The mixture A₁₀B₂ in a two-dimensional trap, with Gaussian forces

Ten bosons A of mass 3 and two bosons B of mass 1 move in ℝ², each with p²/2m + ½mx² (ħ = ω = 1). A pair at distance r has V = 0 for AA, V = −0.8 exp(−r²/2.25) for AB and V = 0.2 exp(−r²/2.25) for BB. E is the ground-state energy.

Bounds, including those on the pairs' levels, are rounded outwards (lower ones down, upper ones up). The gap and percentages come from the printed numbers.

The total mass is 30 + 2 = 32. Post's identity makes H − 1 a sum of pair terms ½wp² + ½kr² + V, with k = mm′/32 and w = (m + m′)²/(32mm′). Bazley's projection certifies their levels.
pair | number | k | w | √(wk) | first order | level ≥
AA | 45 | 9/32 | 1/8 | 0.1875 | 0.1875 + 0 | 0.1875
AB | 20 | 3/32 | 1/6 | 0.1250 | 0.1250 − 0.5023 | −0.4662
BB | 1 | 1/32 | 1/8 | 0.06250 | 0.0625 + 0.1059 | 0.1428
So E ≥ 1 + 45 × 0.1875 − 20 × 0.4662 + 0.1428 = 0.2563.

The internal kinetic energy of A₁₀ and B₂ can be reshared, since any normalized mix of pᵢ − P/N, pⱼ − P′/N′ and two species' relative momentum is conjugate to r, with P and P′ their total momenta. A share s from N bosons of total mass M gives like pairs w = 4s/M, and n unlike pairs √w = Σ√(s(N − 1)²/Mn) + √((M + M′)²/32MM′n). A gives 0.74 (was 15/16) to AA and 0.26 (was 1/16) to AB; B gives 0.992 (was 15/16) to AB and 0.008 (was 1/16) to BB (0.34 s to optimize).
pair | w, rounded down | √(wk) | first order | level ≥
AA | 0.74 × 2/15 ≥ 0.098666 | 0.16658 | 0.1666 + 0 | 0.1665
AB | [√(0.26 × 27/200) + √(0.992 × 1/40) + √(2/75)]² ≥ 0.25819 | 0.1556 | 0.1556 − 0.4604 | −0.3942
BB | 0.008 × 2 ≥ 0.016000 | 0.02236 | 0.0224 + 0.1517 | 0.1156
Now E ≥ 1 + 45 × 0.1665 − 20 × 0.3942 + 0.1156 = 0.7241.

From above take exp(−½Σar²), with a = 0.295 for AA, 0.217 for AB and 0.0222 for BB. A pair has ⟨r²⟩ = R and ⟨exp(−r²/2.25)⟩ = (1 + R/2.25)^(−1), where R is its resistance in a network of conductances a. Modes within A have stiffness 10 × 0.295 + 2 × 0.217 = 3.384 and within B have stiffness 10 × 0.217 + 2 × 0.0222 = 2.2144. Energies are rounded up.
pair | R | (1/2)a(1/m + 1/m′) | (1/2)kR | ⟨V⟩ | all such pairs
AA | 2/3.384 ≈ 0.591017 | 0.098334 | 0.083112 | 0 | 8.165070
AB | (9/10)/3.384 + (1/2)/2.2144 + 1/4.340 ≈ 0.72217 | 0.144667 | 0.033852 | −0.605618 | −8.541980
BB | 2/2.2144 ≈ 0.90318 | 0.022200 | 0.014113 | 0.142714 | 0.179027
With the centre of mass, E ≤ 0.8022.

So 0.7241 ≤ E ≤ 0.8022. The gap 0.0781 is 0.63% of the trial state's Σ|⟨V⟩| = 12.3, and resharing closed 86% of Post's. Gaussians of the unrounded widths overshoot the reshared levels by totals of 0.0037 for AA, 0.0239 for AB and 0.0501 for BB, leaving 0.0004 for the trial state's extra kinetic energy and rounding. Attraction wins, as E is below the free 12. Without the trap this state has internal energy −4.629 or less, so some of the atoms bind by themselves.

Changing only AB gives:
V for AB | A's share to AB | Post | reshared | upper
0.8 exp(−r²/2.25) | 0.039 | 18.212 | 18.224 | 19.658
−0.4 exp(−r²/2.25) | 0.163 | 6.494 | 6.645 | 6.704
−1.6 exp(−r²/2.25) | 0.414 | −13.068 | −11.799 | −11.704